Free energy of the three-state Potts antiferromagnet in a field on the hyperkagome lattice

The infinite hyperkagome lattice has sites A to F in each cell (x,y,z). The bonds are A–B(1,0,0), A–C, A–D, A–F(0,0,−1), B–C, B–E, B–F(−1,0,−1), C–D, C–E, D–E(0,−1,0), D–F, E–F(0,1,0) and their translates, where a bare letter means cell 0. Each site has a colour a, b or c. δᵢⱼ is 1 for equal colours, uᵢ is 1 for colour a, and both are otherwise 0. The Boltzmann weight has a factor (2/3)^δᵢⱼ for each bond and (1/3)^uᵢ for each site. Z sums these weights on a box of N sites with free boundaries. Bound p = lim (ln Z)/N, which is −βf per site.

Bounds are rounded outwards (lower ones down, upper ones up). Gaps and percentages come from the printed numbers.

Give the states a, b, c independent probabilities (3/16, 13/32, 13/32) on every site. By Gibbs–Bogoliubov, p is at least any state's entropy plus its mean log weight, here 1.04576 + 0.73047 ln(2/3) + (3/16) ln(1/3), so p ≥ 0.5435.

Order the sites by z, then y, then x, then letter, and write the weight as a product of one factor W per site, which depends on that site and on a few earlier ones, its shield. Summing over the last site turns its W into a number R(shield), and so on backwards, so each site multiplies Z by between min R and max R. Moving a positive factor from some sites in one W to their translates in another leaves p unchanged, and can make R more even. Each site is numbered 0, and its shield 1, 2, … is the first k of its list, but always includes those before the semicolon, with which it interacts.
A: F(0,0,−1); E(0,−1,0), A(−1,0,0), F(−1,0,−1), E(1,−1,0), F(1,0,−1), F(0,1,−1)
B: A(−1,0,0), F(−1,0,−1); A, E(0,−1,0), F(0,1,−1), F(−1,1,−1), E(−1,0,0)
C: B, A; E(0,−1,0), F(0,1,−1), F(−1,1,−1), F(−1,0,0), E(−1,0,0)
D: C, A, E(0,−1,0); F(−1,0,0), F(−1,−1,0), E(1,−1,0), F(0,−1,0)
E: C, B; F(0,1,−1), F(−1,1,−1), E(−1,0,0), F(0,2,−1), F(−1,0,0)
F: D, E(0,−1,0); F(−1,0,0), F(−1,−1,0), E(1,−1,0), F(0,−1,0), E
Shield states are listed up to exchanging b and c.

With nothing moved, only the sites that interact with site 0 matter.
A: W = (2/3)^δ₀₁ · (1/3)^u₀, so R(a) = 2/9 + 2 = 20/9, R(b) = 1/3 + 2/3 + 1 = 2.
B: W = (2/3)^(δ₀₁ + δ₀₂) · (1/3)^u₀, so R(aa) = 4/27 + 2 = 58/27, R(ab) = R(ba) = 2/9 + 2/3 + 1 = 17/9, R(bb) = 1/3 + 4/9 + 1 = 16/9, R(bc) = 1/3 + 2×2/3 = 5/3.
C: W = (2/3)^(δ₀₁ + δ₀₂) · (1/3)^u₀, so R(aa) = 4/27 + 2 = 58/27, R(ab) = R(ba) = 2/9 + 2/3 + 1 = 17/9, R(bb) = 1/3 + 4/9 + 1 = 16/9, R(bc) = 1/3 + 2×2/3 = 5/3.
D: W = (2/3)^(δ₀₁ + δ₀₂ + δ₀₃) · (1/3)^u₀, so R(aaa) = 8/81 + 2 = 170/81, R(aab) = R(aba) = R(baa) = 4/27 + 2/3 + 1 = 49/27, R(abb) = R(bab) = R(bba) = 2/9 + 4/9 + 1 = 5/3, R(abc) = R(bac) = R(bca) = 2/9 + 2×2/3 = 14/9, R(bbb) = 1/3 + 8/27 + 1 = 44/27, R(bbc) = R(bcb) = R(bcc) = 1/3 + 4/9 + 2/3 = 13/9.
E: W = (2/3)^(δ₀₁ + δ₀₂) · (1/3)^u₀, so R(aa) = 4/27 + 2 = 58/27, R(ab) = R(ba) = 2/9 + 2/3 + 1 = 17/9, R(bb) = 1/3 + 4/9 + 1 = 16/9, R(bc) = 1/3 + 2×2/3 = 5/3.
F: W = (2/3)^(δ₀₁ + δ₀₂) · (1/3)^u₀, so R(aa) = 4/27 + 2 = 58/27, R(ab) = R(ba) = 2/9 + 2/3 + 1 = 17/9, R(bb) = 1/3 + 4/9 + 1 = 16/9, R(bc) = 1/3 + 2×2/3 = 5/3.
Hence 2 × 5/3 × 5/3 × 13/9 × 5/3 × 5/3 ≤ e^(6p) ≤ 20/9 × 58/27 × 58/27 × 170/81 × 58/27 × 58/27, and 0.517 ≤ p ≤ 0.767.

At k = 1, move factors from 1,2 of F to 0,3 of D; 1 of A to 0 of F; 2 of B to 0 of F; 1 of C to 0 of B; 2 of D to 0 of A; 1 of D to 0 of C; 2 of E to 0 of B; 1 of E to 0 of C; 1 of F to 0 of D and 2 of F to 0 of E.
A: W = (2/3)^δ₀₁ · (1/3)^u₀ · (9/10)^u₁ · (9/8)^u₀, so R(a) = 9/40 + 2×9/10 = 81/40, R(b) = 3/8 + 2/3 + 1 = 49/24.
B: W = (2/3)^(δ₀₁ + δ₀₂) · (1/3)^u₀ · (8/9)^(−2u₀ + u₂), so R(aa) = 1/6 + 2×8/9 = 35/18, R(ab) = 9/32 + 2/3 + 1 = 187/96, R(ba) = 1/4 + 16/27 + 8/9 = 187/108, R(bb) = 27/64 + 4/9 + 1 = 1075/576, R(bc) = 27/64 + 2×2/3 = 337/192.
C: W = (2/3)^(δ₀₁ + δ₀₂) · (1/3)^u₀ · (8/9)^(−2u₀ + u₁), so R(aa) = 1/6 + 2×8/9 = 35/18, R(ab) = 1/4 + 16/27 + 8/9 = 187/108, R(ba) = 9/32 + 2/3 + 1 = 187/96, R(bb) = 27/64 + 4/9 + 1 = 1075/576, R(bc) = 27/64 + 2×2/3 = 337/192.
D: W = (2/3)^(δ₀₁ + δ₀₂ + δ₀₃) · (1/3)^u₀ · (19/18)^δ₀₃ · (8/9)^(u₁ + u₂) · (11/10)^u₀, so R(aaa) = 1.671, R(aab) = 1.475, R(aba) = R(baa) = 1.634, R(abb) = R(bab) = 1.523, R(abc) = R(bac) = 0.2173 + 0.5926 + 0.6255 ≈ 1.435, R(bba) = 0.258 + 0.444 + 1 = 1.702, R(bbb) = 1.679, R(bbc) = 1.515, R(bca) = 1.591, R(bcb) = R(bcc) = 1.502.
E: W = (2/3)^(δ₀₁ + δ₀₂) · (1/3)^u₀ · (8/9)^(u₁ + u₂) · (11/10)^u₀, so R(aa) = 0.129 + 2×0.790 = 1.709, R(ab) = R(ba) = 0.217 + 0.593 + 0.889 = 1.699, R(bb) = 0.367 + 0.444 + 1 = 1.811, R(bc) = 0.3667 + 2×0.6667 ≈ 1.700.
F: W = (2/3)^(δ₀₁ + δ₀₂) · (1/3)^u₀ · (18/19)^δ₁₂ · (10/9)^u₀ · (9/8)^u₀ · (10/11)^(u₁ + u₂), so R(aa) = 0.145 + 2×0.783 = 1.711, R(ab) = R(ba) = 0.253 + 0.606 + 0.909 = 1.768, R(bb) = 0.395 + 0.421 + 0.947 = 1.763, R(bc) = 0.4167 + 2×0.6667 ≈ 1.750.
Hence, rounding outwards, 81/40 × 187/108 × 187/108 × 1.435 × 1.698 × 1.710 ≤ e^(6p) ≤ 49/24 × 187/96 × 187/96 × 1.703 × 1.812 × 1.768, and 0.538 ≤ p ≤ 0.624.

Next, arbitrary moved factors are optimized for each side separately, the lower one by a local search. The upper bound is then the Markov entropy decomposition, which replaces the entropy per site by that of a site given its shield. Gaps are relative to Δ = p − 0.4621, the gain over uniformly random states, which is 0.113 at the midpoint of the best bounds.
k | shield states | p ≥ | p ≤ | gap/Δ | time
1 | 36 | 0.567 | 0.583 | 14% | 0.1 s
2 | 39 | 0.568 | 0.583 | 13% | 0.2 s
3 | 84 | 0.5738 | 0.5759 | 1.9% | 0.2 s
4 | 246 | 0.57479 | 0.57509 | 0.27% | 0.3 s
5 | 732 | 0.57486 | 0.57503 | 0.15% | 0.6 s
6 | 2,190 | 0.574930 | 0.574959 | 0.026% | 2 s
7 | 6,564 | 0.574932 | 0.574957 | 0.022% | 20 s

The Bethe approximation, 0.5780, lies 2.7% of Δ above the best upper bound. At k = 4, the upper bound is 0.767 with nothing moved, 0.6135 with one-site factors, 0.57542 with pairs and 0.57509 with triples, as with all factors.

The local distribution that attains the k = 7 upper bound has, uncertified, ⟨δᵢⱼ⟩ = 0.291 and ⟨uᵢ⟩ = 0.191, against 0.365 and 0.188 in the product state. With the weight (1/3)^(uᵢ) changed to w^(uᵢ), the bounds on p are these.
w | product state ≥ | k = 4 ≥ | k = 4 ≤
1/8 | 0.404 | 0.43585 | 0.43629
1/5 | 0.459 | 0.49104 | 0.49142
1/4 | 0.493 | 0.52429 | 0.52463
1/3 | 0.543 | 0.57479 | 0.57509
2/5 | 0.580 | 0.61163 | 0.61190
1/2 | 0.630 | 0.66214 | 0.66239
2/3 | 0.704 | 0.73657 | 0.73681